Sobolev-type inequalities for a quadratic-plus-quartic potential in three dimensions

(a) A particle in three dimensions has H = −∇² + V with V = 2r⁴ + r² (ħ²/2m = 1). E₀ is its lowest energy. Bound E₀ from below by integrals over the classically allowed region.
(b) E₀ is its lowest energy with angular momentum ℓ = 1. The rest is as in (a).
(c) E₀ is its lowest energy with angular momentum ℓ = 2. The rest is as in (a).

Bounds are rounded outwards (lower ones down, upper ones up), and integrals are rounded up. Gaps and percentages come from the rounded numbers as printed.

(a) The ground state has no node, so work among radial states. Here ∇²ψ = ψ″ + 2ψ′/r, with weight r².

On the line, a well −v binds with energy at most κ², where κ^(2p − 1) = Cₚ∫vᵖ, C₁ = 1/2, C₂ = 3/16 and C₃ = 5/36 (Keller's sharp form of Sobolev's inequality). In the variable ln r, H ≥ μ says that the well r²(μ − V) binds with κ ≤ 1/2. V increases, so for μ = V(R) it is enough that Cₚ∫r^(2p − 1)(μ − V)ᵖ dr over (0, R) is at most (1/2)^(2p − 1).

With r = Rs, μ − V = a(1 − s⁴) + b(1 − s²), where a = 2R⁴ and b = R². Let Iₚ = ∫r^(2p − 1)(μ − V)ᵖ over (0, R).

I₁ = R²(a/3 + b/4) = 2R⁶/3 + R⁴/4. At R = 1, with each term rounded up, that is at most 0.6667 + 0.25 = 0.9167, within the allowed 1, so E₀ ≥ 2 + 1 = 3.

I₂ = R⁴(a²/12 + 7ab/60 + b²/24) = R¹²/3 + 7R¹⁰/30 + R⁸/24. At R = 1, with each term rounded up, that is at most 0.3334 + 0.2334 + 0.0417 = 0.6085, within the allowed 2/3, so E₀ ≥ 2 + 1 = 3.

I₃ = R⁶(8a³/315 + 29a²b/560 + ab²/28 + b³/120) = 64R¹⁸/315 + 29R¹⁶/140 + R¹⁴/14 + R¹²/120. At R = 0.95, with each term rounded up, that is at most 0.0808 + 0.0912 + 0.0349 + 0.0046 = 0.2115, within the allowed 9/40, so E₀ ≥ 2·0.95⁴ + 0.95² > 2.531.

Upper bound. The mean energy of any trial state is at least E₀. The state ψ = e^(−ar²/2) has ⟨rⁿ⁺²⟩/⟨rⁿ⟩ = (n + 3)/(2a), and kinetic energy 3a/2. So ⟨H⟩ = 3a/2 + 15/(2a²) + 3/(2a), which has a minimum near a = 2.31, and a = 7/3 gives E₀ ≤ 7/2 + 135/98 + 9/14 = 541/98 < 5.521.

So 3.000 ≤ E₀ ≤ 5.521, a gap of 46% of the zero-point energy. Numerically (uncertified) E₀ ≈ 5.4758. On the same scale the lower bounds 3.000, 3.000 and 2.531 miss it by 45%, 45% and 54%, and the upper by 0.83%.

(b) Writing ψ = rYf(r), with Y a spherical harmonic, makes f a radial function in 5 dimensions, with ∇²f = f″ + 4f′/r and weight r⁴.

In the variable ln r, H ≥ μ says that the well r²(μ − V) binds with κ ≤ 3/2. V increases, so for μ = V(R) it is enough that Cₚ∫r^(2p − 1)(μ − V)ᵖ dr over (0, R) is at most (3/2)^(2p − 1).

With r = Rs, μ − V = a(1 − s⁴) + b(1 − s²), where a = 2R⁴ and b = R².

I₁ = R²(a/3 + b/4) = 2R⁶/3 + R⁴/4. At R = 1.23, with each term rounded up, that is at most 2.309 + 0.573 = 2.882, within the allowed 3, so E₀ ≥ 2·1.23⁴ + 1.23² > 6.090.

I₂ = R⁴(a²/12 + 7ab/60 + b²/24) = R¹²/3 + 7R¹⁰/30 + R⁸/24. At R = 1.35, with each term rounded up, that is at most 12.22 + 4.7 + 0.46 = 17.38, within the allowed 18, so E₀ ≥ 2·1.35⁴ + 1.35² > 8.465.

I₃ = R⁶(8a³/315 + 29a²b/560 + ab²/28 + b³/120) = 64R¹⁸/315 + 29R¹⁶/140 + R¹⁴/14 + R¹²/120. At R = 1.32, with each term rounded up, that is at most 30.08 + 17.6 + 3.49 + 0.24 = 51.41, within the allowed 2187/40, so E₀ ≥ 2·1.32⁴ + 1.32² > 7.814.

Upper bound. The state f = e^(−ar²/2) has ⟨rⁿ⁺²⟩/⟨rⁿ⟩ = (n + 5)/(2a), and kinetic energy 5a/2. So ⟨H⟩ = 5a/2 + 35/(2a²) + 5/(2a), which has a minimum near a = 2.55, and a = 5/2 gives E₀ ≤ 25/4 + 14/5 + 1 = 201/20 = 10.05.

A more flexible state does better. Take f = (1 + r²)φ with φ = e^(−7r²/4), so that f′/φ = −7r³/2 − 3r/2. Averaging over the normalized φ², ⟨rⁿ⁺²⟩/⟨rⁿ⟩ = (n + 5)/7, so ⟨r²⟩ = 5/7, ⟨r⁴⟩ = 5/7, ⟨r⁶⟩ = 45/49 and ⟨r⁸⟩ = 495/343. Then
  norm = ⟨r⁴ + 2r² + 1⟩ = 5/7 + 10/7 + 1 = 22/7
  kinetic = ⟨49r⁶/4 + 21r⁴/2 + 9r²/4⟩ = 45/4 + 15/2 + 45/28 = 285/14
  potential = ⟨2r⁸ + 5r⁶ + 4r⁴ + r²⟩ = 990/343 + 225/49 + 20/7 + 5/7 = 3790/343
and E₀ ≤ (285/14 + 3790/343)/(22/7) = 21545/2156 < 9.994.

So 8.465 ≤ E₀ ≤ 9.994, a gap of 15% of the height above the bottom of the well. Numerically (uncertified) E₀ ≈ 9.9829. On the same scale the lower bounds 6.090, 8.465 and 7.814 miss it by 39%, 15% and 22%, and the upper bounds 10.050 and 9.994 by 0.67% and 0.11%.

(c) Writing ψ = r²Yf(r), with Y a spherical harmonic, makes f a radial function in 7 dimensions, with ∇²f = f″ + 6f′/r and weight r⁶.

In the variable ln r, H ≥ μ says that the well r²(μ − V) binds with κ ≤ 5/2. V increases, so for μ = V(R) it is enough that Cₚ∫r^(2p − 1)(μ − V)ᵖ dr over (0, R) is at most (5/2)^(2p − 1).

With r = Rs, μ − V = a(1 − s⁴) + b(1 − s²), where a = 2R⁴ and b = R².

I₁ = R²(a/3 + b/4) = 2R⁶/3 + R⁴/4. At R = 1.35, with each term rounded up, that is at most 4.036 + 0.831 = 4.867, within the allowed 5, so E₀ ≥ 2·1.35⁴ + 1.35² > 8.465.

I₂ = R⁴(a²/12 + 7ab/60 + b²/24) = R¹²/3 + 7R¹⁰/30 + R⁸/24. At R = 1.545, with each term rounded up, that is at most 61.67 + 18.09 + 1.36 = 81.12, within the allowed 250/3, so E₀ ≥ 2·1.545⁴ + 1.545² > 13.782.

I₃ = R⁶(8a³/315 + 29a²b/560 + ab²/28 + b³/120) = 64R¹⁸/315 + 29R¹⁶/140 + R¹⁴/14 + R¹²/120. At R = 1.535, with each term rounded up, that is at most 454.8 + 196.8 + 28.8 + 1.5 = 681.9, within the allowed 5625/8, so E₀ ≥ 2·1.535⁴ + 1.535² > 13.459.

Upper bound. The state f = e^(−ar²/2) has ⟨rⁿ⁺²⟩/⟨rⁿ⟩ = (n + 7)/(2a), and kinetic energy 7a/2. So ⟨H⟩ = 7a/2 + 63/(2a²) + 7/(2a), which has a minimum near a = 2.75, and a = 8/3 gives E₀ ≤ 28/3 + 567/128 + 21/16 = 5789/384 < 15.076.

A more flexible state does better. Take f = (1 + r²)φ with φ = e^(−7r²/4), so that f′/φ = −7r³/2 − 3r/2. Averaging over the normalized φ², ⟨rⁿ⁺²⟩/⟨rⁿ⟩ = (n + 7)/7, so ⟨r²⟩ = 1, ⟨r⁴⟩ = 9/7, ⟨r⁶⟩ = 99/49 and ⟨r⁸⟩ = 1287/343. Then
  norm = ⟨r⁴ + 2r² + 1⟩ = 9/7 + 2 + 1 = 30/7
  kinetic = ⟨49r⁶/4 + 21r⁴/2 + 9r²/4⟩ = 99/4 + 27/2 + 9/4 = 81/2
  potential = ⟨2r⁸ + 5r⁶ + 4r⁴ + r²⟩ = 2574/343 + 495/49 + 36/7 + 1 = 8146/343
and E₀ ≤ (81/2 + 8146/343)/(30/7) = 8815/588 < 14.992.

So 13.782 ≤ E₀ ≤ 14.992, a gap of 8.1% of the height above the bottom of the well. Numerically (uncertified) E₀ ≈ 14.9836. On the same scale the lower bounds 8.465, 13.782 and 13.459 miss it by 44%, 8.0% and 10%, and the upper bounds 15.076 and 14.992 by 0.62% and 0.056%.